Ground-state positivity for ten Pauli strings on five qubits

Each site has a spin ½ with Pauli matrices X, Y, Z, and a string is a product of these. Without a trial state, bound ⟨O⟩ from below in every ground state, for
  (a) H = 4X₁ − 4Z₃ − Z₄ + 2Y₅ + 4X₁X₂ + X₁Z₂ − 4Z₁X₃ − 3X₁Z₃ − 2X₂Z₄ + 3Z₁Y₄Z₅
    O = −Y₅
  (b) H = −3X₁ − 4Z₃ + 4Z₄ − 3Y₅ − 4X₁X₂ + 2X₁Z₂ + 4Z₁X₃ + X₁Z₃ − 3X₂Z₄ − 4Z₁Y₄Z₅
    O = −Z₁X₃

(a) No operator A can lower a ground state's energy E₀, so ⟨A†[H, A]⟩ = ⟨A†(H − E₀)A⟩ ≥ 0. Write Re for the Hermitian part. Squares have nonnegative means in any state. Take
  A₁ = 7Z₅ − 4iX₅
    [H, A₁] = 28iX₅ − 16Z₅ + 24Z₁Y₄Y₅
    Re(A₁†[H, A₁]) = −224 − 260Y₅ − 96Z₁Y₄Z₅
  A₂ = 6Y₅ − 5Z₁Y₄Z₅ + 8iZ₁Y₄X₅
    A₂†A₂ = 125 + 96Z₁Y₄Z₅ + 80Y₅
Let W = Re(A₁†[H, A₁]) + A₂†A₂, and compare it with O term by term:
operator | coefficient in W | in 180·O
Y₅ | −260 + 80 = −180 | −180
Z₁Y₄Z₅ | −96 + 96 = 0 | 0
1 | −224 + 125 = −99 | 0
So 180·O = W + 99. As ⟨W⟩ ≥ 0, ⟨O⟩ ≥ 0.55.

Numerically (uncertified) the mean is 0.939, of which the bound proves 59%.

(b) Take
  A₁ = 3Z₃ + iZ₁Y₃
    [H, A₁] = −6Y₁Y₃ − 8Z₁X₃ − 8Y₁X₂Y₃ + 4Y₁Z₂Y₃ − 24iZ₁Y₃ − 8Z₃
    Re(A₁†[H, A₁]) = −48 + 6X₁ + 8Z₃ + 8X₁X₂ − 4X₁Z₂ − 80Z₁X₃
  A₂ = 2Z₁X₃ − 2iY₁X₂X₃ + iY₁Z₂X₃
    A₂†A₂ = 9 − 8X₁X₂ + 4X₁Z₂
Let W = Re(A₁†[H, A₁]) + A₂†A₂:
operator | in W | in 80·O
Z₁X₃ | −80 | −80
X₁ | 6 | 0
Z₃ | 8 | 0
X₁X₂ | 8 − 8 = 0 | 0
X₁Z₂ | −4 + 4 = 0 | 0
1 | −48 + 9 = −39 | 0
So 80·O = W + 39 − 6X₁ − 8Z₃. As ⟨W⟩ ≥ 0 and no string's mean exceeds 1 in size, ⟨O⟩ ≥ (39 − 6 − 8)/80 = 5/16 = 0.3125.

Numerically the mean is 0.612, of which the bound proves 51%.